The local spin of P in PS⁺ from energy bounds alone

PS⁺ has a bond of 1.83 Å, with z pointing from P to S. Ĥ is the Coulomb Hamiltonian of 10 electrons (20 more are frozen) in 8 orbitals: 7σ² 8σ² 9σ² 3π⁴ of Hartree–Fock (RHF) in cc-pVTZ, and the 3 virtual combinations closest to the STO-3G space. Its rounded integrals define a finite-basis problem, not the continuum one. Energies are in mEh, with totals counted from E(RHF) = −738.006 Eh. The Fock levels are 7σ −1308 (64% on S), 8σ −956 (54% on P), 9σ −739 (55% on P), 3π −702 (67% on S), 4π −193 (67% on P) and 10σ 156 (55% on P). Percentages are uncertified weights of orbitals on atoms and, below, of vectors in excitations i → a of the RHF determinant (only the largest are listed).

ψ is the lowest of 328 ¹A₁ states (in C₂v), and A is the local spin of P, S² of the electrons in its valence atomic orbitals. Operators are projected on these states. Atomic orbitals are the valence STO-3G functions, projected on the active orbitals and Löwdin-orthogonalized. Enclose ⟨A⟩ in ψ from the concavity of the lowest energy of Ĥ + λA, using a sharp floor under the second level and these trial states, found anew at each λ in fixed orbitals: configuration interaction truncated by excitation rank. Bounds are rounded outwards. Widths are taken from the printed bounds; other table entries, intermediate steps and diagnostics use unrounded values.

As exceptions, the worked example's bounds on ⟨A⟩, its δ, each λ* and ratios quoted in the text come from the printed numbers. The Ritz bound U is rounded up, and Temple's L down.

The RHF value is 1.04. A's spectrum lies between A₋ = 0 and A₊ = 3.75. With ψ as a trial state, the lowest ¹A₁ level of Ĥ + λ(A − 1) obeys E₀(λ) ≤ E₀(0) + λ(⟨A⟩ − 1). So ⟨A⟩ is enclosed by a Ritz bound U ≥ E₀(0) and Temple's L = E − σ²/(β − E) ≤ E₀(±λ), where E and σ are a trial state's mean energy and spread. β is the second level (at λ = 0, 92% 3π → 4π) rounded down, and is proved by an untimed Cholesky factorization after lifting the lowest state. λ is in mEh.

CISDT (127 functions) has U = −87.2. At λ = 200, L = −81.81 − 77.904²/(81 + 81.81) ≈ −119.1, so ⟨A⟩ ≥ 1 + (−119.1 + 87.2)/200 ≈ 0.8. At λ = −100, L = −138.20 − 147.93²/(131 + 138.20) ≈ −219.5, so ⟨A⟩ ≤ 1 + (−87.2 + 219.5)/100 ≈ 2.4.
λ | E | σ | β | L | ⟨A⟩
−500 | −632.6 | 554 | −365 | −1777.8 | ≤ 4.4
−200 | −227.5 | 232 | 112 | −386.8 | ≤ 2.5
−100 | −138.2 | 148 | 131 | −219.5 | ≤ 2.4
−50 | −107.8 | 119 | 133 | −166.2 | ≤ 2.6
−20 | −94.3 | 106 | 133 | −143.5 | ≤ 3.9
0 | −87.2 | 99.0 | 131 | −132.2 | –
50 | −75.8 | 86.9 | 125 | −113.4 | ≥ 0.4
100 | −72.1 | 79.7 | 114 | −106.3 | ≥ 0.8
200 | −81.8 | 77.9 | 81 | −119.1 | ≥ 0.8
500 | −183.1 | 169 | −74 | −444.1 | ≥ 0.2

Summed over excited states, the uncertified curvature −E₀″(0) is χ = 2×0.474²/346 (61% 3π → 4π) + 2×0.569²/419 (79% 3π² → 4π²) + 2×0.272²/656 (46% 3π² → 4π²) + 2×0.398²/706 (61% 9σ 3π → 4π 10σ) + … ≈ 0.00415. If the uncertainty δ = U − L(0) = 45.0 and χ stayed constant, ±λ would give a width of 2δ/λ + χλ, which is least, 1.2, at λ* = √(90.0/0.00415) ≈ 150. Of the actual 1.6, rounding aside, about 58% comes from the errors of L, 37% from curvature and the rest from the error of U. Upper bounds E cannot replace L: doing so at λ = ±10 would claim [1.297, 1.334], and miss the true 1.349.

For each trial space, trying round λ in a range set by λ*, the excitation gap and A's spread, and with the width in units of 0.311, the distance from RHF's 1.038 to the uncertified true 1.349:
trial | dimension | ms each | δ | λ* | best λ tried | lower | upper | width
RHF | 1 | <0.1 | 830 | 630 | ±200 | A₋ | A₊ | 12
CISD | 44 | 0.4 | 77 | 190 | 200, −100 | 0.5 | 2.6 | 6.8
CISDT | 127 | 0.8 | 45 | 150 | 200, −100 | 0.8 | 2.4 | 5.1
CISDTQ | 251 | 3 | 6.1 | 54 | ±50 | 1.13 | 1.59 | 1.5
CISDTQ5 | 309 | 8 | 0.43 | 14 | 20, −10 | 1.29 | 1.42 | 0.42

From CISDT to CISDTQ5, δ shrinks 100-fold and the width 12-fold. The RHF value, 1.038, is first excluded by CISDTQ, and CISDTQ5 proves that correlation in this space raises ⟨A⟩ by 0.25 to 0.39.

Varying P–S, with new orbitals but λ kept near its best value above, CISDTQ5 gives:
P–S | RHF value | β − U | δ | λ | lower | upper
1.60 Å | 1.05 | 304 | 0.15 | ±10 | 1.257 | 1.317
1.83 Å | 1.04 | 223 | 0.43 | 20, −10 | 1.29 | 1.42
2.10 Å | 1.02 | 156 | 1.1 | ±20 | 1.35 | 1.60
2.50 Å | 0.91 | 93 | 3.8 | ±20 | 1.39 | 2.01
2.90 Å | 0.34 | 46 | 3.3 | ±20 | 1.62 | 2.26